The ground-state spin of Fe₆Mn as a centred wheel with 6 spokes

Sites 1…6 are Fe³⁺ (s = 5/2); site 7 is Mn²⁺ (s = 5/2). H = Σ J Sᵢ·Sⱼ over 12 bonds (model values, cm⁻¹):
J = 50 on 1–2, 1–6, 2–3, 3–4, 4–5, 5–6
J = 10 on 1–7, 2–7, 3–7, 4–7, 5–7, 6–7
Without diagonalizing, which total spin from 1/2 to 35/2 has the least energy E(S)? M is the total Sᶻ.

Bounds are rounded outwards (lower ones down, upper ones up) unless marked “about”. Differences and the percentage come from the printed bounds.

Lieb–Mattis fails on the loop 1–2–7–1, with its 3 antiferromagnetic bonds. A best collinear state turns 2, 4, 6 down and frustrates 1–7, 3–7, 5–7, for an energy −2250 + 2×187.5 = −1875 and |M| = 5/2.

S(A) sums the spins on the sites A, and a ⊗ b → c gives the sizes of two spins and of their sum. In a coupled state Sᵢ acts as gᵢS(A) (projection theorem), with g = 1 at first. Joining A to B adds the energy K times the product S(A)·S(B), where K = Σ J gᵢgⱼ over the bonds between them:
  Align S(1,3) to 5: g = 1/2.
  Align S(4,6) to 5: g = 1/2.
  S(4,6) with S₅, 5 ⊗ 5/2 → 5/2: product (8.75 − 30 − 8.75)/2 = −15, K = 2×50×(1/2) = 50, energy −750; g scales by (30 − 15)/8.75 = 12/7 and −5/7.
  S₂ with S(4,5,6), 5/2 ⊗ 5/2 → 5: product (30 − 8.75 − 8.75)/2 = 6.25, K = 0, energy 0; g scales by 1/2 and 1/2.
  S(1,3) with S(2,4,5,6), 5 ⊗ 5 → 0: product (0 − 30 − 30)/2 = −30, K = 2×50×(1/2)×(1/2) + 2×50×(3/7)×(1/2) = 325/7, energy −9750/7.
So min E ≤ −750 − 9750/7 = −15000/7, with S = 5/2 carried by S₇. A matrix-product state certifies E(3/2) ≤ −2197.1. Any sector with a lower bound above that is out.

Split H − 225M into solvable pieces, whose minima add up to a lower bound. M′ is a piece's own M:
  45 S₁·S₂ − 90M′ is least at 5/2 ⊗ 5/2 → 1: 45×(−7.75) − 90×1 = −438.75; likewise S₁·S₆, S₂·S₃, S₃·S₄, S₄·S₅ and S₅·S₆
  2.5 S(1,2,7)² − 22.5M′ is least at spin 7/2: 2.5×15.75 − 22.5×(7/2) = −39.375; likewise S(1,6,7)², S(2,3,7)², S(3,4,7)², S(4,5,7)² and S(5,6,7)²
Bonds in several pieces get their full J: 45 + 5 = 50 on 1–2; 2×5 = 10 on 1–7 (and bonds equivalent by symmetry). The pieces' fields total 2×90 + 2×22.5 = 225 on 1…6; 6×22.5 = 135 on 7. The field missing on single spins costs at most 90×(5/2) = 225. Subtract the squares' s(s+1) terms, 393.75. The sum is −6×438.75 − 6×39.375 − 225 − 393.75 = −3487.5, so at M = S, E(S) ≥ −3487.5 + 225S. That reaches −2197.1 at S ≈ 5.74, and excludes S ≥ 13/2.

A moment bound minimizes ⟨H⟩ requiring only ⟨O†O⟩ ≥ 0 for spin polynomials O of a given degree (at degree 3, scalars and vectors on connected sites), and that S² acts as S(S+1) in the moments used. Optimality adds two facts about a sector's lowest state: ⟨[H, Sᵢ·Sⱼ×Sₖ]⟩ = 0, and ⟨[O, [H, O]]⟩ ≥ 0 for O = Σ c Sᵢ·Sⱼ. Certified bounds on E(S) (costs are for S = 3/2), with a dash where one wasn't run:
S | multiplets | degree 1 (4 moments, <0.1 s) ≥ | degree 2 (34, <0.1 s) ≥ | + optimality (34, <0.1 s) ≥ | + degree 3 (155, 0.3 s) ≥ | trial ≤
1/2 | 1050 | −2614.0 | −2169.1 | −2167.5 | −2167.5 | −2163.0
3/2 | 1974 | −2637.9 | −2202.0 | −2200.6 | −2197.4 | −2197.1
5/2 | 2666 | −2625.1 | −2200.7 | −2199.5 | −2196.9 | −2196.7
7/2 | 3060 | −2578.1 | −2142.0 | – | – | –
9/2 | 3150 | −2497.6 | −2049.1 | – | – | –
11/2 | 2975 | −2383.6 | −1922.2 | – | – | –
At S = 1/2 the degree 3 minimization didn't converge, so the previous column's bound is repeated.
The spins not listed are already excluded.

Degree 1 removes none; degree 2 removes S = 1/2, 7/2, 9/2 and 11/2; optimality removes none; degree 3 removes S = 5/2. E(3/2) is enclosed to 0.3 cm⁻¹ (0.014% of 2197.1). So the ground state has S = 3/2, and not the collinear 5/2. The lowest level of another spin lies between −2196.9 + 2197.1 = 0.2 and −2196.7 + 2197.4 = 0.7 cm⁻¹ higher. In H − hM, no higher spin crosses before h = 0.2 cm⁻¹, about 0.21 T at g = 2 (0.9337 cm⁻¹ per tesla).

Uncertified mean ⟨Sᶻᵢ⟩ at M = S = 3/2 in the last relaxation (trial state in brackets): −0.10 (−0.10) on {1…6}, 2.10 (2.10) on {7}.